Bounds on the magnetization curve of the mixed-spin (1/2, 1) Heisenberg antiferromagnet on the Lieb lattice

Spins 1/2 (A sites) and 1 (B sites) sit on the infinite Lieb lattice (a square lattice with an extra site on every bond). Its 2D cell has three sites (A, B1, B2), and B1(0,1) is B1 shifted by (0,1) cells. Each cell's four bonds are equivalent, with J = 1: A–B1, A–B1(0,1), A–B2, A–B2(1,0).
H = Σ J Sᵢ·Sⱼ − h Σ Sᶻᵢ counts each bond once, with ħ = 1. Bound the ground-state energy per site e at every h ≥ 0, and the field h* at which all spins become polarized.

Decimal bounds and ranges are rounded outwards (lower ends down, upper ends up). Gaps and the trial energy's size come from the rounded bounds.

Let c be the mean of ⟨S·S⟩ over the bonds, and m that of ⟨Sᶻ⟩, which by site letter is m = (1/3)m(A) + (2/3)m(B). Then e = (4/3)c − hm. A piece with total spin T has Tᶻ ≤ T, so any rising line under its levels, plotted against T, is an operator inequality in Tᶻ. Averaged over the piece's symmetry copies, it holds for these means in any state. S₁, S₂, … are a piece's spins as listed, and a sum of spins shares its letter with its quantum number.

The bond A–B1 has levels −1, 1/2 at T = 1/2, 3/2, so c ≥ max[−1, (3/2)m(A) + (3/2)m(B) − 7/4].
(a) On the four-arm star {A, B1, B2, B1(0,1), B2(1,0)}, K = S₂+S₃+S₄+S₅ and T = S₁+K give S₁·K = (1/2)T(T+1) − (1/2)K(K+1) − 3/8. Its lowest level for each T is −1, −3/2, −2, −5/2, 2 at T = 1/2, 3/2, 5/2, 7/2, 9/2, and Tᶻ averages to m(A) + 4m(B). So
  4c ≥ max[−5/2, (9/2)m(A) + 18m(B) − 73/4].

Minimizing e under these, with c ≤ 1/2, |m(A)| ≤ 1/2 and |m(B)| ≤ 1, gives a broken line:
h | optimal c | optimal m(A), m(B) | e ≥
0 to 27/5 | −5/8 | −1/6, 11/12 | −5/6 − (5/9)h
above 27/5 | 1/2 | 1/2, 1 | 2/3 − (5/6)h
As e is concave in h, and its slope is at least −5/6, only the corners need proof, each by a positive combination of the inequalities:
  h = 0: e = (4/3)c ≥ −5/6
  h = 27/5: e = (2/5)(2c − 3m(A) − 3m(B)) + (1/15)(8c − 9m(A) − 36m(B)) ≥ −7/5 − 73/30 = −23/6

Trial states give upper bounds. In the cone state the spins have azimuth 0° at A, 180° at B1, 180° at B2 in every cell, and one polar angle θ. So e ≤ −(2/3) sin²θ + (2/3) cos²θ − (5/6)h cos θ, which is least at cos θ = (5/16)h, up to 1.
State 1 has A down and the rest up: c = −1/2 and m = 1/2, so e ≤ −2/3 − (1/2)h.
State 2 has all spins up: c = 1/2 and m = 5/6, so e ≤ 2/3 − (5/6)h.

The pieces are added one at a time below. Gaps are relative to 0.666, the size of the trial energy at h = 0. The last column is what the inequalities allow once e is at most the trial energy, before that is rounded.
h | e ≥ from bonds | with (a) | e ≤ | gap | m over its saturated value
0 | −1.334 | −0.834 | −0.666 (state 1) | 25% | ≤ 0.71
1 | −1.834 | −1.389 | −1.166 (state 1) | 33% | 0.40 to 0.73
2 | −2.334 | −1.945 | −1.666 (state 1) | 42% | 0.50 to 0.77
3 | −2.834 | −2.500 | −2.166 (state 1) | 50% | 0.53 to 0.84
4 | −3.334 | −3.056 | −2.666 (state 2) | 59% | 0.55 to 1.00
5 | −3.834 | −3.612 | −3.500 (state 2) | 17% | 0.64 to 1.00

Above h = 27/5 the lower bound equals the polarized state's energy, so h* ≤ 27/5. The cone is lower than that state up to h = 16/5. Small tilts εu, with u = 4, −1, −1 on A, B1, B2, do better. As Σ(uᵢ − uⱼ)² is 100, they change a cell's energy by ε²/2 times hΣSᵢuᵢ² − ΣJSᵢSⱼ(uᵢ − uⱼ)² = 10h − 50, which is negative for h < 5. So 5.000 ≤ h* ≤ 5.400.